A one-dimensional mixture of three Bose gases and two Fermi gases with contact repulsion

Spinless particles fill an infinite line, with ħ = 1, total density 1 and pair potentials λc δ(x − x′). We bound the ground-state energy per particle, E, at λ = 0.05, 0.2, 1 and 2.

Species | Density | Mass | c with A | c with B | c with C | c with D | c with E
A (boson) | 0.5 | 1 | 4 | 1 | 1 | 0 | 0
B (boson) | 0.1 | 1 | 1 | 2 | 1 | 2 | 0
C (boson) | 0.2 | 1 | 1 | 1 | 5 | 2 | 4
D (fermion) | 0.1 | 1 | 0 | 2 | 2 | – | 1
E (fermion) | 0.1 | 1 | 0 | 0 | 4 | 1 | –

Bounds on E and e(γ) are rounded outwards (lower ones down, upper ones up). Gaps come from the printed numbers.

A Lieb–Liniger gas of density n, inverse mass μ and coupling g has the energy density μn³e(γ)/2, with γ = g/(μn). Here e rises from γ at weak coupling to π²/3, and is enclosed from its integral equation, at the unrounded γ. The lowest state of any symmetry is bosonic, so this is a lower bound for any set of species that share μ and g. Split H into such pieces, where the μ's of those that hold a species add to at most its 1/mass, and the g's of those that hold a pair to at most its λc. The pieces' energies add to a lower bound. Like fermions never meet, so their coupling counts as ∞.

λ | Piece | n | μ | g | γ | e(γ) ≥ | Energy
0.05 | BCD | 0.4 | 0.23 | 0.05 | 0.543 | 0.3923 | 0.00289
0.05 | CDE | 0.4 | 0.15 | 0.05 | 0.833 | 0.5547 | 0.00266
0.05 | AB | 0.6 | 0.26 | 0.05 | 0.321 | 0.2501 | 0.00702
0.05 | AC | 0.7 | 0.3 | 0.05 | 0.238 | 0.1924 | 0.00990
0.05 | CE | 0.3 | 0.32 | 0.1 | 1.04 | 0.6593 | 0.00285
0.05 | A | 0.5 | 0.44 | 0.1 | 0.455 | 0.3377 | 0.00929
0.05 | D | 0.1 | 0.62 | ∞ | ∞ | 3.289 | 0.00102
0.05 | E | 0.1 | 0.53 | ∞ | ∞ | 3.289 | 0.00087
So E ≥ 0.0365. Unused coupling: BD 0.05, CE 0.05.
0.2 | ABC | 0.8 | 0.32 | 0.2 | 0.781 | 0.52710 | 0.043180
0.2 | CDE | 0.4 | 0.22 | 0.2 | 2.27 | 1.1412 | 0.008034
0.2 | BD | 0.2 | 0.43 | 0.2 | 2.33 | 1.1580 | 0.001992
0.2 | CD | 0.3 | 0.15 | 0.2 | 4.44 | 1.6713 | 0.003384
0.2 | CE | 0.3 | 0.309 | 0.4 | 4.31 | 1.6469 | 0.006870
0.2 | A | 0.5 | 0.68 | 0.6 | 1.76 | 0.96557 | 0.041037
0.2 | D | 0.1 | 0.2 | ∞ | ∞ | 3.2898 | 0.000329
0.2 | E | 0.1 | 0.471 | ∞ | ∞ | 3.2898 | 0.000775
So E ≥ 0.1056. Unused coupling: BD 0.2, CE 0.2.
1 | ABC | 0.8 | 0.43 | 1 | 2.91 | 1.327 | 0.1461
1 | CDE | 0.4 | 0.36 | 1 | 6.94 | 2.036 | 0.0235
1 | BD | 0.2 | 0.57 | 1 | 8.77 | 2.215 | 0.0051
1 | CD | 0.3 | 0.022 | 0.3 | 45.5 | 3.018 | 0.0009
1 | CE | 0.3 | 0.188 | 2.7 | 47.9 | 3.031 | 0.0077
1 | A | 0.5 | 0.57 | 3 | 10.5 | 2.346 | 0.0836
1 | D | 0.1 | 0.048 | ∞ | ∞ | 3.289 | 0.0001
1 | E | 0.1 | 0.452 | ∞ | ∞ | 3.289 | 0.0007
So E ≥ 0.267. Unused coupling: BD 1, CD 0.7, CE 0.3.
2 | ABC | 0.8 | 0.56 | 2 | 4.46 | 1.675 | 0.2401
2 | CDE | 0.4 | 0.437 | 2 | 11.4 | 2.403 | 0.0336
2 | BD | 0.2 | 0.437 | 2 | 22.9 | 2.785 | 0.0049
2 | A | 0.5 | 0.44 | 6 | 27.3 | 2.858 | 0.0786
2 | C | 0.2 | 0.003 | 6 | 10000 | 3.288 | 0.00004
2 | D | 0.1 | 0.126 | ∞ | ∞ | 3.289 | 0.0002
2 | E | 0.1 | 0.563 | ∞ | ∞ | 3.289 | 0.0009
So E ≥ 0.358. Unused coupling: BD 2, CD 2, CE 6.

From above, a group of species shares one Lieb–Liniger wavefunction, with μ averaged over its particles and g over its pairs. Groups that overlap are independent, and add the mean field λc n n′ for each two of their species. Separate domains divide the line; n is then the density inside one, and its energy is weighted by its share.

λ | Group | Domain (share) | n | μ | g | γ | e(γ) ≤ | Energy
0.05 | A | 1 (1) | 0.5 | 1 | 0.2 | 0.400 | 0.3030 | 0.01894
0.05 | B | 1 (1) | 0.1 | 1 | 0.1 | 1.00 | 0.6393 | 0.00032
0.05 | C | 1 (1) | 0.2 | 1 | 0.25 | 1.25 | 0.7559 | 0.00302
0.05 | D | 1 (1) | 0.1 | 1 | ∞ | ∞ | 3.290 | 0.00165
0.05 | E | 1 (1) | 0.1 | 1 | ∞ | ∞ | 3.290 | 0.00165
Mean field adds 0.01600, so E ≤ 0.0416.
0.2 | A | 1 (1) | 0.5 | 1 | 0.8 | 1.60 | 0.9024 | 0.05640
0.2 | B | 1 (1) | 0.1 | 1 | 0.4 | 4.00 | 1.585 | 0.00079
0.2 | C | 1 (1) | 0.2 | 1 | 1 | 5.00 | 1.769 | 0.00708
0.2 | D | 1 (1) | 0.1 | 1 | ∞ | ∞ | 3.290 | 0.00165
0.2 | E | 1 (1) | 0.1 | 1 | ∞ | ∞ | 3.290 | 0.00165
Mean field adds 0.06400, so E ≤ 0.1316.
1 | A | 1 (1) | 0.5 | 1 | 4 | 8.00 | 2.147 | 0.1342
1 | BD | 1 (1) | 0.2 | 1 | ∞ | ∞ | 3.290 | 0.0132
1 | CE | 1 (1) | 0.3 | 1 | ∞ | ∞ | 3.290 | 0.0444
Mean field adds 0.2200, so E ≤ 0.412.
2 | A | 1 (0.67) | 50/67 | 1 | 8 | 10.7 | 2.3594 | 0.3285
2 | DE | 1 (0.67) | 20/67 | 1 | ∞ | ∞ | 3.2899 | 0.0293
2 | B | 2 (0.33) | 10/33 | 1 | 4 | 13.2 | 2.4954 | 0.0115
2 | C | 2 (0.33) | 20/33 | 1 | 10 | 16.5 | 2.6255 | 0.0964
Mean field adds 0.1212, so E ≤ 0.587.

Method | λ = 0.05 | λ = 0.2 | λ = 1 | λ = 2
E ≥, pieces of one species (0.04 s per λ) | 0.0255 | 0.0675 | 0.150 | 0.179
E ≥, pieces of up to two species (0.1 s) | 0.0347 | 0.0992 | 0.241 | 0.308
E ≥, pieces of up to three species (0.2 s) | 0.0365 | 0.1056 | 0.267 | 0.358
E ≥, pieces of up to four species (0.2 s) | 0.0365 | 0.1056 | 0.267 | 0.358
E ≥, pieces of up to five species (0.2 s) | 0.0365 | 0.1056 | 0.267 | 0.358
E ≤, all independent | 0.0416 | 0.1316 | 0.471 | 0.820
E ≤, one group | 1.6450 | 1.6450 | 1.645 | 1.645
E ≤, all apart | 0.1607 | 0.3766 | 0.890 | 1.143
E ≤, best grouping | 0.0416 | 0.1316 | 0.412 | 0.587
best gap/upper bound | 12% | 20% | 35% | 39%